A screened interlayer exciton

For layers 0.25 apart with screening length r₀ = 1, the attraction is modelled as v = ∫₀^∞ e^(−t) dt/√(r² + 0.0625 + t²). In excitonic units the relative motion in the continuum plane has H = −½∇² + V, with V = −v. Enclose E, the lowest level with angular momentum m = 2.

Bounds are rounded outwards (lower ones down, upper ones up), and coefficients so as to lower each tangent and raise the parabola. Gaps and percentages come from the printed numbers.

On radial functions, with measure r dr, H = −½(d²/dr² + (1/r)d/dr) + 2/r² + V. Near 0, v ≈ 1.712, and far out v ≈ 1/r − (33/32)/r³. Since V ≥ −1/r, the Coulomb level with no nodes, n = 5/2, gives E ≥ −1²/(2·2.5²) = −2/25. V is convex in 1/r, so it lies above its tangent at r = 6.7, −0.0053 − 0.9453/r. Hence E ≥ −0.0053 − 0.9453²/(2·2.5²) ≥ −0.0768. V is concave in r², so it lies below the parabola −0.1552 + 0.0005657r² that touches at r = 9.5. Its frequency is ω = √0.0011314, so E ≤ −0.1552 + 3ω ≤ −0.0542.

The positive function ψ = r² (r + 0.52)^(0.1404) exp(−0.39r) has
  Hψ/ψ = V − 0.07605 + 0.3/r + 0.729756/(r + 0.52) + 0.06034392/(r + 0.52)².
Interval arithmetic shows that this exceeds −0.0763 everywhere, so by Barta's theorem E does too.
Some values, each from the unrounded v:
r | r·v | V | tangent | parabola | Hψ/ψ
0.2 | 0.303 | −1.51 | −4.73 | −0.155 | 1.04
0.8 | 0.683 | −0.854 | −1.19 | −0.155 | 0.0329
2 | 0.875 | −0.438 | −0.478 | −0.153 | −0.0647
4 | 0.953 | −0.238 | −0.242 | −0.146 | −0.0749
6 | 0.976 | −0.163 | −0.163 | −0.135 | −0.0754
8 | 0.986 | −0.123 | −0.123 | −0.119 | −0.0753
10 | 0.990 | −0.0990 | −0.0998 | −0.0986 | −0.0752
20 | 0.997 | −0.0499 | −0.0526 | 0.0711 | −0.0752
40 | 0.999 | −0.0250 | −0.0289 | 0.750 | −0.0755

Temple's E ≥ ⟨H⟩ − variance/(ρ − ⟨H⟩) needs a floor ρ under all but one level of m = 2. The tangent at r = 12, with n = 7/2, gives −0.00108 − 0.9804²/(2·3.5²) ≥ −0.04032. That is used as ρ. The trial φ = r² (1 + 0.5r)exp(−0.5r) has Hφ = r² (0.75 − 0.0625r)exp(−0.5r) + Vφ, so ⟨H⟩ ≈ 0.07500 − 0.14955 = −0.07455, the first term being kinetic, with variance 6.71e-5. Subtracting 6.71e-5/0.0342 gives E ≥ −0.0766.

Lehmann's and Ritz's bounds from r² (1 + αr)exp(−αr), with a geometric sequence of α chosen afresh in each row. The moments (uncertified) are Ritz's, and the variance is that of the mixture with the highest Temple bound. Gaps are relative to the binding at the best upper bound.
functions | first α | ratio | ⟨r⟩ | ⟨v⟩ | variance | lower | upper | gap/binding | seconds, given the α
1 | 0.5 | – | 7.54 | 0.150 | 6.7e-5 | −0.0766 | −0.0745 | 0.028 | 0.007
2 | 0.46 | 2 | 7.94 | 0.144 | 2.3e-6 | −0.075063 | −0.074997 | 8.8e-4 | 0.008
3 | 0.46 | 1.5 | 7.95 | 0.144 | 2.4e-6 | −0.075046 | −0.074992 | 7.2e-4 | 0.01
5 | 0.3 | 1.5 | 8.06 | 0.143 | 3.0e-7 | −0.0750274 | −0.0750254 | 2.7e-5 | 0.01
8 | 0.4 | 1.3 | 8.06 | 0.143 | 1.0e-8 | −0.075026022 | −0.075025977 | 6.0e-7 | 0.02

So −0.075026022 ≤ E ≤ −0.075025977. Half of the variance comes from r < 2.3 with one function, and from r < 18 with 8. Relative to the binding energy, the earlier lower bounds fall short of the best upper one by 6.6% (Coulomb), 2.4% (tangent) and 1.7% (Barta).

Varying r₀:
r₀ | tangent | parabola | lower | upper
0.35 | −0.0795 | −0.0552 | −0.078874 | −0.078873
0.7 | −0.0782 | −0.0547 | −0.076963 | −0.076962
1 | −0.0768 | −0.0542 | −0.075027 | −0.075025
1.4 | −0.0747 | −0.0533 | −0.072370 | −0.072369
2.8 | −0.067 | −0.0495 | −0.064069 | −0.064068